Order of two Bloch levels at Γ in a base-centred orthorhombic lattice with space group Cmcm

A particle in the infinite continuum has H = −∇² + V, with

V = −C₁ − 0.5 C₂
C₁ = cos x cos y cos 2z
C₂ = sin 2y sin z

The coordinates are the phases bᵢ·r of the conventional cell's reciprocal basis, so ∇² = ∂x² + 1.5∂y² + 0.5∂z², with energies in units of ħ²b₁²/2m. Reciprocal vectors G = (h, j, l) have integer entries with h + j even, and |G|² = h² + 1.5j² + 0.5l².

At Bloch vector k = (0, 0, 0), sector A is even under (x, y, z) → (−x, y, z), and odd under (−x, y, −z + π) and (x, −y, z + π). Sector B is even under (−x, y, z), and odd under (−x, −y, −z) and (x, −y, z + π). Bound their lowest levels, E_A and E_B, and Δ = E_B − E_A.

Bounds are rounded outwards (lower ones down, upper ones up), and each term in a sum's upper bound is rounded up. Percentages, and bounds on Δ for this V, come from the printed numbers.

Term by term V ≥ −(1×1 + 0.5×1) = −1.5, and subdividing the cell proves V ≥ v = −1.3.

Sector A has symmetrized waves of kinetic energy 0.5, 3, 4.5, …, of which four are needed.

function | kinetic energy t | mean square
f₁ = cos z | 0.5 | 1/2
f₂ = cos x cos y cos z | 3 | 1/8
f₃ = cos x cos y cos 3z | 7 | 1/8
f₄ = sin 2y sin 2z | 8 | 1/4

C₁f₁ = (1/2) f₂ + (1/2) f₃
C₂f₁ = (1/2) f₄
Vf₁ = −0.5 f₂ − 0.5 f₃ − 0.25 f₄

So f₁ has energy θ = 0.5, and squared couplings (after normalization) w₂ = 0.5²/4 = 0.0625, w₃ = 0.5²/4 = 0.0625 and w₄ = 0.25²/2 = 0.03125. Orthogonal to f₁, H ≥ t + v ≥ 3 − 1.3 = 1.7. By the Schur complement, any E below 1.7 with Σ w/(t + v − E) ≤ θ − E is a lower bound. At E = 0.433 the sum is 0.0625/1.267 + 0.0625/5.267 + 0.03125/6.267 ≤ 0.0494 + 0.0119 + 0.0050 = 0.0663, and θ − E = 0.067, so E_A ≥ 0.433. Temple's inequality, with variance Σw = 0.15625 and the second level at least 1.7, gives 0.5 − 0.15625/1.2 ≥ 0.369. V averages 0 in f₂, so f₁ + u f₂ has energy (0.5 − 0.25 u + 0.75 u²)/(1 + 0.25 u²), and u = 0.2 gives E_A ≤ 0.476.

Sector B starts at t = 0.5, 2.5, 3, …, of which five are needed.

function | t | mean square
g₁ = sin z | 0.5 | 1/2
g₂ = cos x cos y sin z | 3 | 1/8
g₃ = sin 2y | 6 | 1/2
g₄ = cos x cos y sin 3z | 7 | 1/8
g₅ = sin 2y cos 2z | 8 | 1/4

C₁g₁ = −(1/2) g₂ + (1/2) g₄
C₂g₁ = (1/2) g₃ − (1/2) g₅
Vg₁ = 0.5 g₂ − 0.25 g₃ − 0.5 g₄ + 0.25 g₅

Here θ = 0.5, and w₂ = 0.5²/4 = 0.0625, w₃ = 0.25² = 0.0625, w₄ = 0.5²/4 = 0.0625 and w₅ = 0.25²/2 = 0.03125. E must stay below 2.5 − 1.3 = 1.2. At E = 0.419 the sum is 0.0625/1.281 + 0.0625/4.281 + 0.0625/5.281 + 0.03125/6.281 ≤ 0.0488 + 0.0146 + 0.0119 + 0.0050 = 0.0803, and θ − E = 0.081, so E_B ≥ 0.419. Temple's inequality, with variance Σw = 0.21875, gives 0.5 − 0.21875/0.7 ≥ 0.187. V averages 0 in g₂, so g₁ + u g₂ has energy (0.5 + 0.25 u + 0.75 u²)/(1 + 0.25 u²), and u = −0.2 gives E_B ≤ 0.476.

So far −0.057 ≤ Δ ≤ 0.043, which leaves the order open. Now let P project on a sector's n functions of least kinetic energy, listed above or not. Ritz's upper bound ignores the rest. Schur's lower bound keeps the couplings to them, but lowers V to −1.3 among them. Aronszajn's lowers W = V + 1.3 ≥ 0 to WP(PWP)⁻¹PW, and also bounds the second level, which Temple's inequality needs.

sector | n | Ritz (upper) | Schur | Aronszajn | Temple | (upper − best lower)/splitting | time
A | 1 | 0.500 | 0.433 | 0.436 | 0.379 | 543% | 4 ms
A | 5 | 0.475 | 0.458 | 0.458 | 0.436 | 144% | 4 ms
A | 12 | 0.461207 | 0.461169 | 0.461169 | 0.460992 | 0.32% | 5 ms
A | 27 | 0.4611782 | 0.4611724 | 0.4611724 | 0.4611291 | 0.049% | 7 ms
A | 61 | 0.46117277 | 0.46117276 | 0.46117276 | 0.46117273 | 8.5×10⁻⁵% | 11 ms
B | 1 | 0.500 | 0.419 | 0.424 | 0.187 | 645% | 4 ms
B | 3 | 0.476 | 0.443 | 0.443 | 0.393 | 280% | 5 ms
B | 7 | 0.464 | 0.446 | 0.446 | 0.414 | 153% | 4 ms
B | 16 | 0.44953 | 0.44938 | 0.44938 | 0.44851 | 1.3% | 6 ms
B | 36 | 0.449405 | 0.449393 | 0.449393 | 0.449282 | 0.10% | 8 ms
B | 80 | 0.44939388 | 0.44939385 | 0.44939385 | 0.44939358 | 0.00025% | 18 ms

Hence −0.01177892 ≤ Δ ≤ −0.01177888, and B is lower. Among all the levels at this k (uncertified), E_A is band 3 and E_B is band 2.

First-order perturbation theory gives Δ = 0, missing the splitting. Second order gives 0.5 − 0.0625/2.5 − 0.0625/6.5 − 0.03125/7.5 ≈ 0.461218 for A, which is provably too high, by about 0.38% of |Δ|. For B it gives 0.5 − 0.0625/2.5 − 0.0625/5.5 − 0.0625/6.5 − 0.03125/7.5 ≈ 0.449854, which is provably too high, by about 3.9% of |Δ|.

With λV in place of V, the two unrounded second-order sums predict Δ ≈ −0.011364 λ².

λ | predicted | certified Δ
−1 | −0.0114 | [−0.0118, −0.0117]
0.25 | −0.000710 | [−0.000712, −0.000711]
0.5 | −0.00284 | [−0.00287, −0.00286]
1 | −0.0114 | [−0.0118, −0.0117]
2 | −0.0455 | [−0.0517, −0.0516]
4 | −0.182 | [−0.252, −0.251]